The order of the levels of a power plus a logarithm

In the continuum in three dimensions, H = −∇² + V(r) (ħ = 1, mass ½), with V(r) = r² − 15 ln r. A level's label starts with its number of radial nodes plus one. In what order do the lowest levels come, and how short a proof does each step have?

Bounds are rounded outwards (lower ones down, upper ones up), and each staircase's heights away from the curve that it bounds, sometimes with an extra margin. Gaps between levels come from the printed numbers.

At a fixed energy ε, the reduced radial function obeys w″ = Qw, with Q = ℓ(ℓ + 1)/r² + (V − ε). By Sturm's theorem its zeros count the sector's levels below ε, and raising Q can only remove zeros. So a staircase above Q can prove that one level is below ε, and a staircase below Q that the next is above. The table lists consecutive levels from a validated integration, with the running number of states, not counting spin. It then gives the uncertified kinetic energy, the gap to the next level, between the middles of their intervals and relative to the lower one's kinetic energy, a separating ε, and the fewest steps found for the two staircases, with at most 60 each and round radii.

level | E between | states | ⟨T⟩ | gap | ε | steps
1s | −6.1815 and −6.1814 | 1 | 0.724 | 40% | – | none found
1p | −5.893 and −5.892 | 4 | 1.02 | 53% | −5.6 | 16 + 12
1d | −5.351 and −5.350 | 9 | 1.55 | 48% | −5 | 14 + 7
1f | −4.604 and −4.603 | 16 | 2.22 | 41% | −4.1 | 11 + 7
1g | −3.694 and −3.693 | 25 | 2.98 | 13% | −3.5 | 25 + 40
2s | −3.305 and −3.304 | 26 | 2.19 | 16% | – | none found
2p | −2.959 and −2.958 | 29 | 2.57 | 12% | −2.75 | 44 + 45
1h | −2.656 and −2.655 | 40 | 3.81 | 8.5% | −2.5 | 31 + 54
2d | −2.333 and −2.332 | 45 | 3.20 | – | – | –

Two of these pairs of staircases are written out below. On a step of height ±k², let a be k times its length. Then y = w′/w becomes k(y + k tanh a)/(k + y tanh a) for +k², and k(y − k tan a)/(k + y tan a) for −k². w starts at zero, and the last step adds a zero if it's entered with y < −k. A wall is an infinitely high step, which starts w at zero or ends the count. Each row gives the radius where a step ends, its height (proved in interval arithmetic), a, the new y and the zeros so far. The proof itself uses unrounded a and y.

For 1p < −5.6, Q = 2/r² + 5.6 + r² − 15 ln r, and a staircase above Q must give at least one zero:
r | height | a | y | zeros
0.97 | wall | – | ∞ | 0
1.45 | 9.13 | 1.450 | 3.373 | 0
1.75 | 3.09 | 0.5274 | 2.191 | 0
1.95 | 0.93 | 0.1929 | 1.657 | 0
2.15 | −0.08 | 0.05657 | 1.232 | 0
2.35 | −0.82 | 0.1811 | 0.8538 | 0
2.55 | −1.33 | 0.2307 | 0.4966 | 0
3 | −1.63 | 0.5745 | −0.2635 | 0
3.2 | −1.41 | 0.2375 | −0.5822 | 0
3.4 | −1.02 | 0.2020 | −0.8947 | 0
3.6 | −0.49 | 0.1400 | −1.212 | 0
3.8 | 0.16 | 0.08000 | −1.556 | 0
4.1 | 1.37 | 0.3511 | −2.105 | 0
4.5 | 3.39 | 0.7365 | −3.355 | 0
5.4 | 9.54 | 2.780 | 3.724 | 1
∞ | wall | – | – | 1

For 1d > −5.6, Q = 6/r² + 5.6 + r² − 15 ln r, and a staircase below Q must give no zeros:
r | height | a | y | zeros
1.55 | 3.92 | 3.069 | 1.988 | 0
1.85 | 1.54 | 0.3723 | 1.548 | 0
2.1 | 0.24 | 0.1225 | 1.160 | 0
2.3 | −0.47 | 0.1371 | 0.8641 | 0
2.5 | −0.94 | 0.1939 | 0.5733 | 0
3.2 | −1.25 | 0.7826 | −0.3566 | 0
3.4 | −1.03 | 0.2030 | −0.6096 | 0
3.6 | −0.68 | 0.1649 | −0.8516 | 0
3.8 | −0.2 | 0.08944 | −1.075 | 0
4.1 | 0.43 | 0.1967 | −1.391 | 0
4.5 | 1.6 | 0.5060 | −1.645 | 0
∞ | 3.58 | – | k ≈ 1.892 | 0

For 1d < −5, Q = 6/r² + 5 + r² − 15 ln r, and a staircase above Q must give at least one zero:
r | height | a | y | zeros
1.15 | wall | – | ∞ | 0
1.65 | 8.77 | 1.481 | 3.285 | 0
1.95 | 2.42 | 0.4667 | 2.064 | 0
2.2 | 0.37 | 0.1521 | 1.426 | 0
2.4 | −0.74 | 0.1720 | 0.9909 | 0
2.65 | −1.33 | 0.2883 | 0.5171 | 0
3.1 | −1.73 | 0.5919 | −0.2904 | 0
3.3 | −1.46 | 0.2417 | −0.6253 | 0
3.5 | −1.05 | 0.2049 | −0.9600 | 0
3.7 | −0.49 | 0.1400 | −1.312 | 0
4 | 0.59 | 0.2304 | −1.857 | 0
4.4 | 2.45 | 0.6261 | −2.893 | 0
5.2 | 7.54 | 2.197 | 7.700 | 1
∞ | wall | – | – | 1

For 1f > −5, Q = 12/r² + 5 + r² − 15 ln r, and a staircase below Q must give no zeros:
r | height | a | y | zeros
1.8 | 3.12 | 3.179 | 1.772 | 0
2.15 | 0.73 | 0.2990 | 1.261 | 0
2.45 | −0.44 | 0.1990 | 0.8148 | 0
3.5 | −1.15 | 1.126 | −0.5532 | 0
3.9 | −0.57 | 0.3020 | −1.022 | 0
4.3 | 0.58 | 0.3046 | −1.320 | 0
∞ | 2.25 | – | k ≈ 1.500 | 0